Charge transfer with four strictly correlated electrons on 7 sites of a body-centred cubic lattice

A finite lattice model has four electrons, at most one per site. With coordinates in units of 1/√3, the sites are A (4,2,0), B (1,1,1), C (3,1,1), D (3,3,1), E (0,0,2), F (2,2,2), G (4,4,2). The Coulomb pair energy 100/r is rounded to w = 100, 87, 61, 52, 40, 35, 31 at squared distances r² = 1, 4/3, 8/3, 11/3, 19/3, 8, 32/3. For 0 ≤ x ≤ 0.6 the mean occupations are ρ = A 0.3 + x, B 0.55, C 0.4 + x, D 0.5, E 1 − x, F 0.4, G 0.85 − x. A plan is a mixture of configurations (lists of occupied sites) with these means, and V(x) is the least mean repulsion of any plan.

The pair energies are
   B   C   D   E   F   G
A 52 100 100  35  61  61
B     87  61 100 100  40
C         87  52 100  52
D             40 100 100
E                 61  31
F                     61

Lower bounds. For a potential u on the sites, let c be the least of repulsion minus summed u over the 35 configurations. Averaging over a plan gives V(x) ≥ c + Σ u_i ρ_i(x), a line of slope u_A + u_C − u_E − u_G. Each u below is optimal at the stated x, and a configuration that attains c is in brackets.
1. At x = 0, u = (8, 65, 55, 65, 0, 60, 0) has c = 375 − 133 = 242 (ABFG) and Σuρ = 116.65 + 63x, so V ≥ 358.65 + 63x.
2. At x = 0.6, u = (90, 73, 133, 121, 0, 116, 26) has c = 487 − 417 = 70 (ABCD) and Σuρ = 249.35 + 197x, so V ≥ 319.35 + 197x.
3. Lines 1 and 2 cross at x ≈ 0.29, where u = (52, 65, 95, 87, 0, 78, 0) has c = 392 − 212 = 180 (ABCG) and Σuρ = 164.05 + 147x, so V ≥ 344.05 + 147x.
4. Lines 1 and 3 cross at x ≈ 0.17, where u = (30, 65, 73, 65, 0, 56, 0) has c = 392 − 168 = 224 (ABCG) and Σuρ = 128.85 + 103x, so V ≥ 352.85 + 103x.
5. Lines 2 and 3 cross at x ≈ 0.49, where u = (64, 77, 107, 95, 4, 90, 0) has c = 487 − 343 = 144 (ABCD) and Σuρ = 191.85 + 167x, so V ≥ 335.85 + 167x.
6. Lines 1 and 4 cross at x ≈ 0.15, where u = (12, 65, 55, 65, 0, 56, 0) has c = 319 − 77 = 242 (ABEG) and Σuρ = 116.25 + 67x, so V ≥ 358.25 + 67x.
7. Lines 3 and 5 cross at x = 0.41, where u = (56, 69, 99, 87, 4, 82, 0) has c = 392 − 224 = 168 (ABCG) and Σuρ = 174.65 + 151x, so V ≥ 342.65 + 151x.

Upper bounds. At both ends, and wherever the highest line changes, a plan attains it:
x = 0: 0.3 AEFG + 0.3 BDEG + 0.15 BCDE + 0.1 BCEG + 0.1 CEFG + 0.05 CDEG costs 0.3·310 + 0.3·372 + 0.15·427 + 0.1·362 + 0.1·357 + 0.05·362 = 358.65.
Lines 1 and 6, x = 0.4/4 = 0.1: 0.4 AEFG + 0.25 BCDE + 0.1 BCDG + 0.1 BCEG + 0.1 BDEG + 0.05 CDEG costs 0.4·310 + 0.25·427 + 0.1·427 + 0.1·362 + 0.1·372 + 0.05·362 = 364.95.
Lines 6 and 4, x = 5.4/36 = 0.15: 0.4 AEFG + 0.3 BCDE + 0.15 BCDG + 0.05 ABEG + 0.05 BCEG + 0.05 CDEG costs 0.4·310 + 0.3·427 + 0.15·427 + 0.05·319 + 0.05·362 + 0.05·362 = 368.3.
Lines 4 and 3, x = 8.8/44 = 0.2: 0.4 AEFG + 0.35 BCDE + 0.1 ABCG + 0.1 BCDG + 0.05 CDEG costs 0.4·310 + 0.35·427 + 0.1·392 + 0.1·427 + 0.05·362 = 373.45.
Lines 3 and 7, x = 1.4/4 = 0.35: 0.35 ABCG + 0.2 BCDE + 0.15 AEFG + 0.15 CDEF + 0.1 ADEF + 0.05 ACDE costs 0.35·392 + 0.2·427 + 0.15·310 + 0.15·440 + 0.1·397 + 0.05·414 = 395.5.
Lines 7 and 5, x = 6.8/16 = 0.425: 0.425 ABCG + 0.175 ADEF + 0.15 CDEF + 0.125 BCDE + 0.075 ACEF + 0.05 ACDE costs 0.425·392 + 0.175·397 + 0.15·440 + 0.125·427 + 0.075·409 + 0.05·414 = 406.825.
Lines 5 and 2, x = 16.5/30 = 0.55: 0.3 ABCG + 0.25 ABCD + 0.2 ACEF + 0.15 CDEF + 0.05 ACDE + 0.05 ADEF costs 0.3·392 + 0.25·487 + 0.2·409 + 0.15·440 + 0.05·414 + 0.05·397 = 427.7.
x = 0.6: 0.35 ABCD + 0.25 ACEF + 0.2 ABCG + 0.1 CDEF + 0.05 ACDE + 0.05 ACFG costs 0.35·487 + 0.25·409 + 0.2·392 + 0.1·440 + 0.05·414 + 0.05·435 = 437.55.
Mixing neighbouring plans attains it in between, so V is exact throughout. Its greatest sag below its end-to-end chord is 11.5, and relative to that the largest gap was 87% with 2 lines, 15% with 3 or 4 and 2.1% with 5 or 6.

At a kink two potentials are optimal, so their difference stops a combination of counts n from fluctuating:
x | slope | in every optimal plan
0.1 | 63 → 67 | n(A) − n(F) = 0
0.15 | 67 → 103 | n(AC) = 1
0.2 | 103 → 147 | n(BEG) = 2
0.35 | 147 → 151 | n(DG) = 1
0.425 | 151 → 167 | n(EG) = 1
0.55 | 167 → 197 | n(BE) = 1
For any bias b between 103 and 147, V(x) − bx is least at x = 0.2.